Rydberg blockade on a 14-site patch of the square lattice, at detuning Δ = 0

14 atoms sit on a square grid of spacing 1 (dots are empty):
  1  2  3  4  5  6  7
  .  .  8  9 10  .  .
  .  . 11 12 13  .  .
  .  .  . 14  .  .  .
A radius of 1.6 blockades 29 pairs. No such pair may be doubly excited. In units of half the Rabi frequency, H = −Σ σˣᵢ − Δk on the allowed configurations, where k counts excited atoms and Δ = 0. Bound the lowest energy E₀.

Bounds, including those on Hψ/ψ, ⟨k⟩ and the cliques' levels, are rounded outwards (lower ones down, upper ones up). Widths come from the printed bounds.

Keeping the blockade only inside the cliques {1}, {2,3,8}, {4,5,9,10}, {6,7}, {11,12,14}, {13} enlarges the space, which can only lower the energy. Each clique is then a superatom whose drive grows as √size, with lowest level −√4 = −2, −√3 > −1.733, −√2 > −1.415 and −√1 = −1, so E₀ ≥ −2 − 2×1.733 − 1.415 − 2×1 = −8.881.

Off-diagonal elements are ≤ 0, so E₀ ≥ min Hψ/ψ for any ψ > 0 (Barta). The N(k) configurations with k excitations leave at most F(k) atoms free to be excited. Take ψ = 0.63ᵏ. Then Hψ/ψ (last column) is lowest for an excited set that leaves the most free:
k | N | such a set | its free atoms | F | −k/0.63 − 0.63F ≥
0 | 1 | {} | {1…14} | 14 | −8.82
1 | 14 | {1} | {3…14} | 12 | −9.15
2 | 62 | {1,7} | {3,4,5,8…14} | 10 | −9.48
3 | 112 | {1,3,7} | {5,10…14} | 6 | −8.55
4 | 81 | {1,3,5,7} | {11,12,13,14} | 4 | −8.87
5 | 19 | {1,3,5,7,11} | {13} | 1 | −8.57
6 | 1 | {1,3,5,7,11,13} | {} | 0 | −9.53
So this ψ gives E₀ ≥ −9.53. From above, ψ = 0.55ᵏ weights the rows by N×0.3025ᵏ ≈ 1, 4.24, 5.67, 3.10, 0.678, 0.0481, 0.000766. The unrounded weights give ⟨k⟩ ≥ 1.8893, so E₀ ≤ −(2/0.55)⟨k⟩ ≤ −6.87.

Now let ψ be any function of k. Barta gives E₀ ≥ −8.95 if every ratio r(k) = ψ(k+1)/ψ(k) has F(k)r(k) ≤ 8.95 − k/r(k−1). Rounding each down:
  r(0) = 8.95/14 → 0.6392
  r(1) = (8.95 − 1/0.6392)/12 → 0.6154
  r(2) = (8.95 − 2/0.6154)/10 → 0.57
  r(3) = (8.95 − 3/0.57)/6 → 0.6144
  r(4) = (8.95 − 4/0.6144)/4 → 0.6098
  r(5) = (8.95 − 5/0.6098)/1 → 0.7505
and finally 8.95 − 6/0.7505 ≈ 0.96 ≥ 0. This is a tridiagonal eigenproblem with squared off-diagonals (k+1)F(k) = 14, 24, 30, 24, 20, 6. Rayleigh's upper bound replaces F(k) by its mean (k+1)N(k+1)/N(k), giving 14, 2²×62/14 ≈ 17.7, 3²×112/62 ≈ 16.3, 4²×81/112 ≈ 11.6, 5²×19/81 ≈ 5.86, 6²×1/19 ≈ 1.89.

Or each excited atom brings its own factor:
atoms | neighbours | factor | true occupation ≈
1, 7 | 1: {2} | 0.81 | 0.38
2, 6 | 2: {1,3,8} | 0.58 | 0.09
14 | 14: {11,12,13} | 0.58 | 0.13
3, 5 | 3: {2,4,8,9} | 0.65 | 0.21
11, 13 | 11: {8,9,12,14} | 0.73 | 0.22
4 | 4: {3,5,8,9,10} | 0.48 | 0.10
8, 10 | 8: {2,3,4,9,11,12} | 0.49 | 0.07
12 | 12: {8,9,10,11,13,14} | 0.36 | 0.05
9 | 9: {3,4,5,8,10,11,12,13} | 0.32 | 0.02
Of the 290 configurations, none is worse than the first of these three:
  {1,3,5,7,12} excited, none free: −2/0.81 − 2/0.65 − 1/0.36 ≥ −8.324
  {2,4,6,12} excited, none free: −2/0.58 − 1/0.48 − 1/0.36 ≥ −8.310
  {2,6,9,14} excited, none free: −3/0.58 − 1/0.32 ≥ −8.298
So E₀ ≥ −8.324, against −9.53 with one factor.

Barta's and Rayleigh's bounds, each optimized separately, with parameters counted after symmetry and widths relative to the 7.1648 that driving provably gains:
  ψ(k), from the two tridiagonal eigenvalues (6 parameters): [−8.9455, −6.9013], 29%
  a factor per excited atom (9 parameters): [−8.2730, −7.1356], 16%
  × a function of k (14 parameters): [−7.7782, −7.1427], 8.9%
  × a factor per free atom (22 parameters): [−7.2664, −7.1633], 1.4%
  × pair factors at distance 2 in the blockade graph (35 parameters): [−7.2250, −7.1639], 0.85%
  eigenvector (all 290 configurations): [−7.1649, −7.1648]

Eigenvectors also give E₀ ≥ −6.6392 at Δ = −0.25 and −7.7576 at 0.25. By concavity in Δ, the ground state's ⟨k⟩ lies between 4(7.1648 − 6.6392) = 2.1024 and 4(7.7576 − 7.1648) = 2.3712.